Bounds from closed walks for the Hubbard model on a two-dimensional net with 10-rings and three sites per cell at n = 1

Spin-½ electrons move on an infinite two-dimensional lattice with sites A, B and C in each cell. Each cell's bonds, with the far end's cell offset in brackets, are of three types:
  α: B–C, C–B(0,1), with t = 1
  β: A–A(1,1), with t = 1
  γ: A–C, with t = 0.5
Coordination numbers are 3 for A and C, and 2 for B.

  H = −Σ_bonds t T_ij + Σ_sites U d_i,

with T_ij = Σ_σ (c†_iσ c_jσ + h.c.), n_i = n_i↑ + n_i↓ and d_i = n_i↑ n_i↓. Here U = 2. There is n = 1 electron per site, and e is the ground-state energy per site. What do closed walks prove about e and ⟨d⟩?

Bounds are rounded outwards (lower ones down, upper ones up). Gaps come from the printed bounds.

The Langer–Mattis bound. The lattice is bipartite, so averaging over particle–hole conjugation makes every ⟨n_iσ⟩ = ½. Then b_iσ = (2n_i,−σ − 1)c_iσ has {b, b†} = 1 and ⟨{c, b†}⟩ = 0, so c and b obey Pauli's principle as two orbitals would. Since d = (c†b + b†c)/4 + n_σ/2, H is quadratic in them apart from U/4 per site, and a level ε of the hopping matrix gives the block [[ε, 0.25], [0.25, 0]] for each spin. Filling the negative levels gives
  e ≥ 0.5 − avg √(ε² + 0.25),
where avg is the mean over that matrix's spectrum. The Fermi sea in a staggered magnetic field ±Δ has ⟨d_i⟩ = ¼ − m_i², m_i being its staggered shift of ⟨n_i↑⟩. With |U|m² ≥ 2Δm − Δ²/|U|,
  e ≤ 0.5 + Δ²/2 − avg √(ε² + Δ²).

At wave vector k the levels solve ε³ + (2 cos(k₁ + k₂))ε² − (2.25 + 2 cos k₂)ε − 2 cos k₁ − 4 cos(k₁ + k₂) − 2 cos(k₁ + 2k₂) = 0. Let w count the walks of j steps to each site, weighted by the product of their t. Then Σw², averaged over the start, is M_2j = avg ε^2j.
  From A, by j:
    1: 1 on A(−1,−1), A(1,1); 0.5 on C. Σw² = 2.25.
    2: 2.25 on A; 1 on A(−2,−2), A(2,2); 0.5 on C(−1,−1), B, B(0,1), C(1,1). Σw² = 8.0625.
    3: 3.5 on A(−1,−1), A(1,1); 2.125 on C; 1 on A(−3,−3), A(3,3); 0.5 on C(−2,−2), B(−1,−1), B(−1,0), C(0,−1), C(0,1), B(1,1), B(1,2), C(2,2). Σw² = 33.015625.
    4: 8.0625 on A; 4.75 on A(−2,−2), A(2,2); 2.75 on C(−1,−1), C(1,1); 2.625 on B, B(0,1); 1 on A(−4,−4), A(4,4); 0.5 on 12 sites; 0.25 on A(0,−1), A(0,1). Σw² = 36905/256.
    5: 14.1875 on A(−1,−1), A(1,1); 9.28125 on C; 6 on A(−3,−3), A(3,3); 3.375 on C(−2,−2), C(2,2); 3.25 on 6 sites; 1 on A(−5,−5), A(5,5); 0.5 on 20 sites. Σw² ≈ 653.87.
  From B, by j:
    1: 1 on C(0,−1), C. Σw² = 2.
    2: 2 on B; 1 on B(0,−1), B(0,1); 0.5 on A(0,−1), A. Σw² = 6.5.
    3: 3.25 on C(0,−1), C; 1 on C(0,−2), C(0,1); 0.5 on A(−1,−2), A(−1,−1), A(1,0), A(1,1). Σw² = 24.125.
    4: 6.5 on B; 4.25 on B(0,−1), B(0,1); 2.625 on A(0,−1), A; 1 on B(0,−2), B(0,2); 0.5 on A(−2,−3), A(−2,−2), A(0,−2), A(0,1), A(2,1), A(2,2); 0.25 on C(−1,−2), C(−1,−1), C(1,0), C(1,1). Σw² = 95.90625.
    5: 12.0625 on C(0,−1), C; 5.5 on C(0,−2), C(0,1); 3.25 on 4 sites; 1 on C(0,−3), C(0,2); 0.5 on 10 sites; 0.25 on 8 sites. Σw² = 51041/128.
  From C, by j:
    1: 1 on B, B(0,1); 0.5 on A. Σw² = 2.25.
    2: 2.25 on C; 1 on C(0,−1), C(0,1); 0.5 on A(−1,−1), A(1,1). Σw² = 7.5625.
    3: 3.25 on B, B(0,1); 2.125 on A; 1 on B(0,−1), B(0,2); 0.5 on A(−2,−2), A(0,−1), A(0,1), A(2,2); 0.25 on C(−1,−1), C(1,1). Σw² = 28.765625.
    4: 7.5625 on C; 4.5 on C(0,−1), C(0,1); 2.75 on A(−1,−1), A(1,1); 1 on C(0,−2), C(0,2); 0.5 on A(−3,−3), A(−1,−2), A(−1,0), A(1,0), A(1,2), A(3,3); 0.25 on C(−2,−2), B(−1,−1), B(−1,0), B(1,1), B(1,2), C(2,2). Σw² = 29873/256.
Carried on to j = 6, this gives M_2 = (2.25 + 2 + 2.25)/3 = 13/6, M_4 = (8.0625 + 6.5 + 7.5625)/3 = 7.375, M_6 = 2749/96, M_8 = 45665/384, M_10 ≈ 515.53 and M_12 ≈ 2305.8. Numbers marked ≈ are rounded from exact fractions, which the later steps use.

In x = ε², the square root has negative even derivatives and positive odd ones. So Gauss's quadrature overestimates its mean, and Radau's, with an extra node at x = 0, underestimates it.
  One Gauss node, at M_2: e ≥ 0.5 − √(13/6 + 0.25) ≥ −1.0546.
  One Radau node, at M_4/M_2 = 177/52 with weight M_2²/M_4 = 338/531, and Δ = 0.5: 0.5 + 0.125 − (193/531) × 0.5 − (338/531)√(177/52 + 0.25) gives e ≤ −0.7734.
More nodes are zeros of the orthogonal polynomials P_(j+1) = εP_j − a_j P_(j−1), with a_j = 13/6, 193/156, 3306/2509, 574717/425372, ≈1.4300, ≈1.5236. An equation with ≈ has rounded coefficients, and the nodes solve the exact one. Each sum is of weight × square root, and its bound is certified from unrounded values.
  Gauss, to M_6: 772x² − 3645x + 2204 = 0 at 0.71205 and 4.00946; 0.55886 × 0.98084 + 0.44114 × 2.06385 ≈ 1.45860, so e ≥ −0.9586.
  Radau, to M_8, Δ = 0.43: 8816x² − 53536x + 65713 = 0 at 1.70766 and 4.36493; 0.22425 × 0.43000 + 0.45890 × 1.37570 + 0.31685 × 2.13303 ≈ 1.40359, so e ≤ −0.8111.
  Gauss, to M_10: x³ − 7.5026x² + 14.206x − 4.0827 ≈ 0 at 0.34859, 2.53628 and 4.61777; 0.38401 × 0.77369 + 0.38996 × 1.66922 + 0.22603 × 2.20630 ≈ 1.44672, so e ≥ −0.9468.
  Radau, to M_12, Δ = 0.39: x³ − 9.0263x² + 23.458x − 15.439 ≈ 0 at 1.000906, 3.190430 and 4.834915; 0.164954 × 0.390000 + 0.341613 × 1.073781 + 0.341118 × 1.828259 + 0.152315 × 2.233163 ≈ 1.394946, so e ≤ −0.8188.
Walks of 16 steps give −0.9440 ≤ e ≤ −0.8215, and of 24 steps give −0.9430 ≤ e ≤ −0.8229, and of 32 steps give −0.9429 ≤ e ≤ −0.8231, in <0.1 s. By Radau's rule the lower formula is at most −0.9428.

Anderson's bound instead spreads one cell of H − μN over equivalent terms of an operator h on the sites A00 A11 B11 C11 B12 A22, numbered from 1, and takes its lowest level over all particle numbers. Sites are named by position, so B10 is site B of cell (1,0). The best weights, at μ = 1, round to
  h = −2(T_34 + T_45)/2 − (T_12 + T_26)/2 − 0.5 T_24 + 2 d_2 + 2(d_3 + d_5)/2 + 2 d_4 − n_2 − (n_3 + n_5)/2 − n_4.
With 0, 1, 2, … electrons the lowest levels are about 0.00, −2.32, −4.17, −5.28, −5.91, −6.168, −6.168, −6.168, −5.91, −5.28, −4.17, −2.32, 0.00. The proved minimum gives e ≥ [−6.1681 + 1 × 3]/3 ≥ −1.0561.
Below, U varies, and the best bounds' gap is relative to |upper bound|.
U | Langer–Mattis | cluster | upper bound | gap
0.5 | −1.2021 | −1.3422 | −1.1851 | 1.4%
1 | −1.1039 | −1.2391 | −1.0615 | 4.0%
2 | −0.9429 | −1.0561 | −0.8231 | 15%
4 | −0.7146 | −0.7755 | −0.5019 | 42%
8 | −0.4613 | −0.4620 | −0.2655 | 74%
The cluster is better in no row. At large U the two formulas tend to −(13/3)/|U| and −(13/6)/|U|.

Thus, at U = 2, −0.9429 ≤ e ≤ −0.8231. The lower bound comes from walks of 32 steps, by a separate certificate that is not shown. Since e is concave in U with slope ⟨d⟩, the chord to U = 8 gives ⟨d⟩ ≥ (−0.4613 + 0.8231)/6 ≥ 0.060, and that to U = 0 gives ⟨d⟩ ≤ (−0.8231 + 1.3173)/2 ≤ 0.248. The bound −1.3173 at U = 0 is from the same Gauss rule. Uncertified, the lower formula's slope is 0.142, and a mean-field state with about the energy of the upper bound has 0.223.